Weighted cluster bounds for the t–J model on the diamond lattice at n = 1/2

Spin-½ electrons move on an infinite three-dimensional lattice with sites A and B in each cell, and the operators c are projected so that no site is doubly occupied. Each cell's bonds, with the far end's cell offset in brackets, are A–B, B–A(1,0,0), B–A(0,1,0), B–A(0,0,1). Each site has four bonds.

  H = Σ_bonds [−t T_ij + J(S_i·S_j − (1/4) n_i n_j)],

with T_ij = Σ_σ (c†_iσ c_jσ + h.c.), n_i = n_i↑ + n_i↓ and S_i the spin at i. Here t = 1 and J = 0.2. There are n = 1/2 electrons per site, or 1 per cell, and e is the ground-state energy per site. How well do clusters of 2 to 10 sites bound e from below?

Bounds are rounded outwards (lower ones down, upper ones up), and a tiny safety margin can shift even round values. Unless stated otherwise, gaps and percentages come from the printed numbers.

Single bonds. First write H as a sum of two-site operators h.
  4 per cell: h = −T_12 + 0.2 S_1·S_2 − 0.05 n_1 n_2. With N = 0 to 2 electrons the lowest levels are 0, −1 and −0.2.
A bond holds N = 1 on average, and that level lies on the levels' lower convex hull, so e ≥ 2 × [−1] = −2.0000.

Upper bounds come from trial states. Uncorrelated sites, filled at random, have energy −0.025. A Fermi sea with one fixed spin direction on each site (a net spin of 0.25 per site) gives e ≤ −0.8988. Separate rods holding 3/4 of the bonds, in matrix-product states of bond dimension 50, give e ≤ −0.7605. A gap is the distance from a lower bound to −0.8988, relative to the energy −0.025 + 0.8988 = 0.8738 gained over the uncorrelated sites.

Anderson's clusters. Averaging a ground state over the lattice's symmetries keeps its energy and gives equivalent terms equal means. All sites are equivalent. So if a cluster operator h has the same total coefficient, for each type of term, as one cell of H − μ Σ n_i, then 2e − μ = ⟨h⟩, which is at least the lowest level λ of h over all sectors of particle number and Sᶻ. Each bound has its own best μ, and a cluster's means refer to a mixture of the lowest states of h with the right density. The table gives the lower bound on e when each total is shared equally, and when the shares are optimized. Sites are named by position, so B100 is site B of cell (1,0,0).
row | sites | shape | bonds | largest sector | equal weights | optimized | gap | seconds
(a) | A000 B000 A001 | path | 2 | 6 | −1.4660 | −1.4651 | 65% | <0.1
(b) | A000 B000 A001 A010 | star | 3 | 12 | −1.4017 | −1.4001 | 57% | <0.1
(c) | A000 B000 A001 A010 A100 | star | 4 | 30 | −1.2263 | −1.2249 | 37% | <0.1
(d) | B000 A001 B001 A010 B010 A011 | 6-ring | 6 | 90 | −1.3334 | −1.3334 | 50% | <0.1
(e) | A000 B000 A001 B001 A010 A100 | tree | 5 | 90 | −1.3248 | −1.2015 | 35% | 0.2
(f) | A001 B001 B010 A011 B100 A101 A110 | 6-ring, one dangling site | 7 | 210 | −1.2702 | −1.2388 | 39% | 0.4
(g) | A001 B001 A002 B010 A011 B011 A101 | tree | 6 | 210 | −1.2561 | −1.1817 | 32% | 0.4
(h) | B000 A001 B001 A010 B010 B100 A101 A110 | 8-ring | 8 | 560 | −1.3365 | −1.3365 | 50% | 0.1
(i) | A011 B011 A012 A021 B101 B110 A111 B111 | tree | 7 | 560 | −1.2466 | −1.1573 | 30% | 0.4
(j) | B000 A001 B001 A010 B010 A011 A100 B100 A101 | two 6-rings | 10 | 1680 | −1.2253 | −1.2011 | 35% | 1
(k) | A011 B011 A012 B012 A021 B101 B110 A111 B111 | tree | 8 | 1680 | −1.2561 | −1.1469 | 28% | 3
(l) | B000 A001 B001 A010 B010 A011 A100 B100 A101 A110 | four 6-rings | 12 | 4200 | −1.1860 | −1.1855 | 33% | 3
(m) | A011 B011 A012 B020 A021 B021 B101 B110 A111 B111 | tree | 9 | 4200 | −1.2281 | −1.1380 | 27% | 6
With equal weights (d), (e), (f), (g), (h), (i), (k) and (m) each lose to some smaller cluster. Optimized, (g) with 7 sites beats every equal-weight row. At equal size, optimized (e) beats (d), (g) beats (f), (i) beats (h), (k) beats (j) and (m) beats (l) despite having fewer bonds.

Number the sites as listed, from 1. Row (a) has bonds 12 23. Its optimized weights, at μ = −0.4, round to
  h = −4(T_12 + T_23)/2 + 0.8(S_1·S_2 + S_2·S_3)/2 − 0.2(n_1 n_2 + n_2 n_3)/2 + 0.4(n_1 + n_3)/2 + 0.4 n_2.
With 0, 1, 2, … electrons the lowest levels are about 0.00, −2.530, −2.530, 0.20. The proved minimum gives e ≥ [−2.5302 − 0.4]/2 = −1.4651.

Row (c) has bonds 12 23 24 25. Its optimized weights, at μ = 0.38, round to
  h = −4(T_12 + T_23 + T_24 + T_25)/4 + 0.8(S_1·S_2 + S_2·S_3 + S_2·S_4 + S_2·S_5)/4 − 0.2(n_1 n_2 + n_2 n_3 + n_2 n_4 + n_2 n_5)/4 − 0.79(n_1 + n_3 + n_4 + n_5)/4 + 0.03 n_2.
The levels are about 0.00, −2.09, −2.831, −2.827, −2.827, −1.26. The proved minimum gives e ≥ [−2.8308 + 0.38]/2 = −1.2254. A separate certificate, not shown, has less rounded coefficients, and its own minimum over all particle numbers gives −1.2249.

Row (e) has bonds 12 23 25 26 34. Its optimized weights, at μ = 0.06, round to
  h = −2.53(T_12 + T_25 + T_26)/3 − 1.1 T_23 − 0.37 T_34 − 0.29(S_1·S_2 + S_2·S_5 + S_2·S_6)/3 + 0.57 S_2·S_3 + 0.52 S_3·S_4 + 0.16(n_1 n_2 + n_2 n_5 + n_2 n_6)/3 − 0.04 n_2 n_3 − 0.32 n_3 n_4 − 0.6(n_1 + n_5 + n_6)/3 − 0.14 n_2 + 0.33 n_3 + 0.29 n_4.
The levels are about 0.00, −1.93, −2.464, −2.464, −2.459, −2.455, −0.92. The proved minimum gives e ≥ [−2.4637 + 0.06]/2 ≥ −1.2019. A separate certificate with less rounded coefficients gives −1.2015.

Row (k) has bonds 12 23 25 28 34 68 78 89. In its certificate, at μ = −0.12, h is the sum over rows of the coefficient times the average of the operators.
operators | equal share | mean at equal shares (uncertified) | optimized coefficient, rounded
T_ij, total −4:
  T_12, T_25 | 1/4 | 0.64 | −0.95
  T_23 | 1/8 | 0.42 | −0.54
  T_28 | 1/8 | 0.31 | −1.15
  T_34 | 1/8 | 0.88 | −0.12
  T_68, T_78, T_89 | 3/8 | 0.64 | −1.24
S_i·S_j, total 0.8:
  S_1·S_2, S_2·S_5 | 1/4 | −0.11 | −0.17
  S_2·S_3 | 1/8 | −0.08 | 0.13
  S_2·S_8 | 1/8 | −0.02 | 1.04
  S_3·S_4 | 1/8 | −0.01 | 0.15
  S_6·S_8, S_7·S_8, S_8·S_9 | 3/8 | −0.12 | −0.35
n_i n_j, total −0.2:
  n_1 n_2, n_2 n_5 | 1/4 | 0.18 | −0.12
  n_2 n_3 | 1/8 | 0.23 | −0.05
  n_2 n_8 | 1/8 | 0.26 | −0.27
  n_3 n_4 | 1/8 | 0.06 | −0.07
  n_6 n_8, n_7 n_8, n_8 n_9 | 3/8 | 0.18 | 0.31
n_i, total 0.24:
  n_1, n_5 | 2/9 | 0.51 | −0.06
  n_2 | 1/9 | 0.53 | 0.4
  n_3 | 1/9 | 0.51 | 0.08
  n_4 | 1/9 | 0.50 | 0.05
  n_6, n_7, n_9 | 1/3 | 0.47 | −0.32
  n_8 | 1/9 | 0.53 | 0.09
The levels are about 0.00, −1.38, −2.02, −2.11, −2.173, −2.175, −2.175, −2.170, −1.74, −0.88. The proved minimum gives e ≥ [−2.1754 − 0.12]/2 = −1.1477. A separate certificate with less rounded coefficients gives −1.1469. Equal weights let ⟨T_34⟩ exceed ⟨T_28⟩ by 0.57, and the optimum brings both to about 0.55.

Reweighting (k) gains 0.1092, or 31% of its gap at equal weights. By the unrounded bounds of separate runs, reweighting only T_ij gives 76% of that gain, only S_i·S_j gives 30%, only n_i n_j gives 27% and only n_i gives 3%. Reweighting all but T_ij gives 81%, all but S_i·S_j gives 86%, all but n_i n_j gives over 99% and all but n_i gives 98%.

The gap 0.2481 of (k) splits among the terms of H by the difference of their uncertified means:
term | coefficient per site | mean in the bound | in the best trial state | part of the gap
T_ij | −2 | 0.54826 | 0.44943 | 0.1977
S_i·S_j | 0.4 | −0.07705 | 0.04988 | 0.0508
n_i n_j | −0.1 | 0.19556 | 0.19950 | −0.0004

Result: −1.1380 ≤ e ≤ −0.8988, a gap of 27%. The lower bound comes from row (m), by a separate certificate that is not shown.